Weighted cluster bounds for the t–J model on the chain of edge-sharing hexagons at n = 5/8

Spin-½ electrons move on an infinite one-dimensional lattice with sites A, B, C and D in each cell, and the operators c are projected so that no site is doubly occupied. Each cell's bonds, with the far end's cell offset in brackets, are of two types:
  α (legs): A–B, C–D, B–A(1), D–C(1), with t = 1, J = 0.2
  β (rungs): A–C, with t = 0.5, J = 0.05
Coordination numbers are 3 for A and C, and 2 for B and D.

  H = Σ_bonds [−t T_ij + J(S_i·S_j − (1/4) n_i n_j)],

with T_ij = Σ_σ (c†_iσ c_jσ + h.c.), n_i = n_i↑ + n_i↓ and S_i the spin at i. There are n = 5/8 electrons per site, or 5/2 per cell, and e is the ground-state energy per site. How well do clusters of 2 to 10 sites bound e from below?

Bounds are rounded outwards (lower ones down, upper ones up), and levels are rounded down unless marked “about”. Unless stated otherwise, gaps and percentages come from the printed numbers.

Single bonds. Sharing each site's terms equally among its bonds writes H − μ Σ n_i, with μ = 1.8, as a sum of two-site operators h.
  α, 4 per cell (1 = A, 2 = B): h = −T_12 + 0.2 S_1·S_2 − 0.05 n_1 n_2 − 0.6 n_1 − 0.9 n_2. With N = 0 to 2 electrons the lowest levels are 0, −0.75 − 0.05√409 ≥ −1.7612 and −1.7.
  β, 1 per cell (1 = A, 2 = C): h = −0.5 T_12 + 0.05 S_1·S_2 − 0.0125 n_1 n_2 − 0.6(n_1 + n_2). The levels are 0, −1.1 and −1.25.
A cell has ⟨Σ n_i⟩ = 2.5, so e ≥ [4 × (−1.7612) − 1.25 + 1.8 × 2.5]/4 = −0.9487.

Upper bounds come from trial states. Uncorrelated sites, filled at random, have energy about −0.0208. A Fermi sea with one fixed spin direction on each site (a net spin of 0.31 per site) gives e ≤ −0.6018. Matrix-product states of bond dimension 16, 40 and 100 give e ≤ −0.6315, −0.6428 and −0.6468. A gap is the distance from a lower bound to −0.6468, relative to the energy −0.0208 + 0.6468 = 0.6260 gained over the uncorrelated sites.

Anderson's clusters. Averaging a ground state over the lattice's symmetries keeps its energy and gives equivalent terms equal means. The equivalent sites are A ~ C and B ~ D. So if a cluster operator h has the same total coefficient, for each type of term, as one cell of H − μ Σ n_i, then 4e − 2.5μ = ⟨h⟩, which is at least the lowest level λ of h over all sectors of particle number and Sᶻ. Each bound has its own best μ, and a cluster's means refer to a mixture of the lowest states of h with the right density. The table gives the lower bound on e when each total is shared equally, and when the shares are optimized. Sites are named by position, so B1 is site B of cell 1.
row | sites | shape | bonds | largest sector | equal weights | optimized | gap | seconds
(a) | A0 B0 C0 | path | 1α 1β | 6 | −1.0158 | −0.8746 | 36% | <0.1
(b) | A0 B0 C0 D0 | path | 2α 1β | 12 | −0.8331 | −0.8331 | 30% | <0.1
(c) | B0 A1 B1 C1 | star | 2α 1β | 12 | −0.7890 | −0.7842 | 22% | <0.1
(d) | A0 B0 C0 D0 A1 | path | 3α 1β | 30 | −0.8169 | −0.7844 | 22% | 0.1
(e) | A0 B0 A1 B1 C1 | tree | 3α 1β | 30 | −0.7642 | −0.7212 | 12% | 0.1
(f) | A0 B0 C0 D0 A1 C1 | 6-ring | 4α 2β | 90 | −0.7660 | −0.7660 | 19% | <0.1
(g) | A0 B0 A1 B1 C1 A2 | tree | 4α 1β | 90 | −0.7403 | −0.7048 | 9.3% | 0.1
(h) | A0 B0 C0 D0 A1 B1 C1 | 6-ring, one dangling site | 5α 2β | 210 | −0.7359 | −0.7060 | 9.5% | 0.4
(i) | A0 B0 D0 A1 B1 C1 D1 | tree | 5α 1β | 210 | −0.7430 | −0.7091 | 10% | 0.4
(j) | A0 B0 C0 D0 A1 B1 C1 D1 | 6-ring, two dangling sites | 6α 2β | 560 | −0.7205 | −0.6974 | 8.1% | 0.5
(k) | A0 B0 C0 D0 A1 B1 C1 D1 A2 | 6-ring, three dangling sites | 7α 2β | 1680 | −0.7135 | −0.6902 | 6.9% | 3
(l) | B0 D0 A1 B1 C1 D1 A2 B2 C2 | 6-ring, three dangling sites | 7α 2β | 1680 | −0.7119 | −0.6908 | 7.0% | 3
(m) | A0 B0 C0 D0 A1 B1 C1 D1 A2 C2 | two 6-rings | 8α 3β | 4200 | −0.7042 | −0.6860 | 6.3% | 3
(n) | B0 D0 A1 B1 C1 D1 A2 B2 C2 D2 | 6-ring, four dangling sites | 8α 2β | 4200 | −0.7046 | −0.6862 | 6.3% | 2
With equal weights (d), (f) and (i) each lose to some smaller cluster. Optimized, (j) with 8 sites beats every equal-weight row. At equal size, optimized (g) beats (f) despite having fewer bonds.

Number the sites as listed, from 1. Row (a) has bonds α 12, β 13. Its optimized weights, at μ = 1.27, round to
  h = −4 T_12 − 0.5 T_13 + 0.8 S_1·S_2 + 0.05 S_1·S_3 − 0.2 n_1 n_2 − 0.0125 n_1 n_3 − 2.77 n_1 + 0.23 n_3 − 2.54 n_2.
With 0, 1, 2, … electrons the lowest levels are about 0.00, −6.675, −6.673, −5.89. The proved minimum gives e ≥ [−6.6754 + 1.27 × 2.5]/4 = −0.8751. A separate certificate, not shown, has less rounded coefficients, and its own minimum over all particle numbers gives −0.8746.

Row (e) has bonds α 12 23 34, β 35. Its optimized weights, at μ = 0.73, round to
  h = −0.94 T_12 − 2.07 T_23 − 0.99 T_34 − 0.5 T_35 + 0.28 S_1·S_2 + 0.6 S_2·S_3 − 0.08 S_3·S_4 + 0.05 S_3·S_5 + 0.19 n_1 n_2 − 0.67 n_2 n_3 + 0.28 n_3 n_4 − 0.0125 n_3 n_5 − 0.4 n_1 − 0.92 n_3 − 0.14 n_5 − 0.83 n_2 − 0.63 n_4.
The levels are about 0.00, −3.32, −4.54, −4.710, −4.711, −3.63. The proved minimum gives e ≥ [−4.7106 + 0.73 × 2.5]/4 = −0.7214. A separate certificate with less rounded coefficients gives −0.7212.

Row (g) has bonds α 12 23 34 46, β 35. Its optimized weights, at μ = 0.62, round to
  h = −1.13(T_12 + T_46)/2 − 2.87(T_23 + T_34)/2 − 0.5 T_35 + 0.44(S_1·S_2 + S_4·S_6)/2 + 0.36(S_2·S_3 + S_3·S_4)/2 + 0.05 S_3·S_5 − 0.02(n_1 n_2 + n_4 n_6)/2 − 0.18(n_2 n_3 + n_3 n_4)/2 − 0.0125 n_3 n_5 − 0.22(n_1 + n_6)/2 − 1.01 n_3 − 0.01 n_5 − 1.24(n_2 + n_4)/2.
The levels are about 0.00, −2.95, −4.05, −4.367, −4.370, −4.24, −3.11. The proved minimum gives e ≥ [−4.3696 + 0.62 × 2.5]/4 = −0.7049. A separate certificate with less rounded coefficients gives −0.7048.

Row (k) has bonds α 12 25 34 47 56 69 78, β 13 57. In its certificate, at μ = 0.63, h is the sum over rows of the coefficient times the average of the operators.
operators | equal share | mean at equal shares (uncertified) | optimized coefficient, rounded
T_ij on α bonds, total −4:
  T_12 | 1/7 | 0.72 | −0.48
  T_25 | 1/7 | 0.54 | −0.97
  T_34 | 1/7 | 0.61 | −0.38
  T_47 | 1/7 | 0.59 | −0.61
  T_56 | 1/7 | 0.57 | −0.88
  T_69 | 1/7 | 0.76 | −0.34
  T_78 | 1/7 | 0.63 | −0.34
T_ij on β bonds, total −0.5:
  T_13 | 1/2 | 0.38 | −0.1
  T_57 | 1/2 | 0.23 | −0.4
S_i·S_j on α bonds, total 0.8:
  S_1·S_2 | 1/7 | −0.09 | 0.15
  S_2·S_5 | 1/7 | −0.09 | 0.24
  S_3·S_4 | 1/7 | −0.10 | 0.09
  S_4·S_7 | 1/7 | −0.14 | 0.01
  S_5·S_6 | 1/7 | −0.17 | 0.17
  S_6·S_9 | 1/7 | −0.14 | 0.13
  S_7·S_8 | 1/7 | −0.20 | 0.01
n_i n_j on α bonds, total −0.2:
  n_1 n_2 | 1/7 | 0.24 | −0.06
  n_2 n_5 | 1/7 | 0.30 | −0.01
  n_3 n_4 | 1/7 | 0.31 | −0.07
  n_4 n_7 | 1/7 | 0.27 | −0.12
  n_5 n_6 | 1/7 | 0.28 | 0.03
  n_6 n_9 | 1/7 | 0.21 | −0.02
  n_7 n_8 | 1/7 | 0.32 | 0.05
S_i·S_j on β bonds, total 0.05:
  S_1·S_3 | 1/2 | −0.12 | −0.01
  S_5·S_7 | 1/2 | −0.02 | 0.06
n_i n_j on β bonds, total −0.0125:
  n_1 n_3 | 1/2 | 0.37 | −0.0725
  n_5 n_7 | 1/2 | 0.36 | 0.06
n_i on A and C, total −1.26:
  n_1 | 1/5 | 0.63 | −0.06
  n_3 | 1/5 | 0.65 | −0.02
  n_5 | 1/5 | 0.64 | −0.71
  n_7 | 1/5 | 0.58 | −0.39
  n_9 | 1/5 | 0.64 | −0.08
n_i on B and D, total −1.26:
  n_2 | 1/4 | 0.58 | −0.44
  n_4 | 1/4 | 0.62 | −0.25
  n_6 | 1/4 | 0.56 | −0.44
  n_8 | 1/4 | 0.73 | −0.13
The levels are about 0.00, −2.00, −3.08, −3.80, −4.15, −4.333, −4.337, −4.28, −3.92, −3.15. The proved minimum gives e ≥ [−4.3374 + 0.63 × 2.5]/4 = −0.6906. A separate certificate with less rounded coefficients gives −0.6902. Equal weights let ⟨T_69⟩ exceed ⟨T_25⟩ by 0.22, and the optimum brings both to about 0.61.

Reweighting (k) gains 0.0233, or 35% of its gap at equal weights. By the unrounded bounds of separate runs, reweighting only T_ij gives 43% of that gain, only n_i gives 20%, only S_i·S_j gives 10% and only n_i n_j gives 8%. Reweighting all but T_ij gives 76%, all but n_i gives 94%, all but S_i·S_j gives 94% and all but n_i n_j gives over 99%.

The gap 0.0434 of (k) splits among the terms of H by the difference of their uncertified means:
term | coefficient per site | mean in the bound | in the best trial state | part of the gap
T_ij on α bonds | −1 | 0.610 | 0.570 | 0.040
T_ij on β bonds | −0.125 | 0.281 | 0.290 | −0.001
S_i·S_j on α bonds | 0.2 | −0.144 | −0.118 | 0.005
Three smaller terms, not listed, make up −0.001.

Result: −0.6860 ≤ e ≤ −0.6468, a gap of 6.3%. The lower bound comes from row (m), by a separate certificate that is not shown. The best mean-field energy found, −0.6018, is too high by 0.0450 to 0.0842.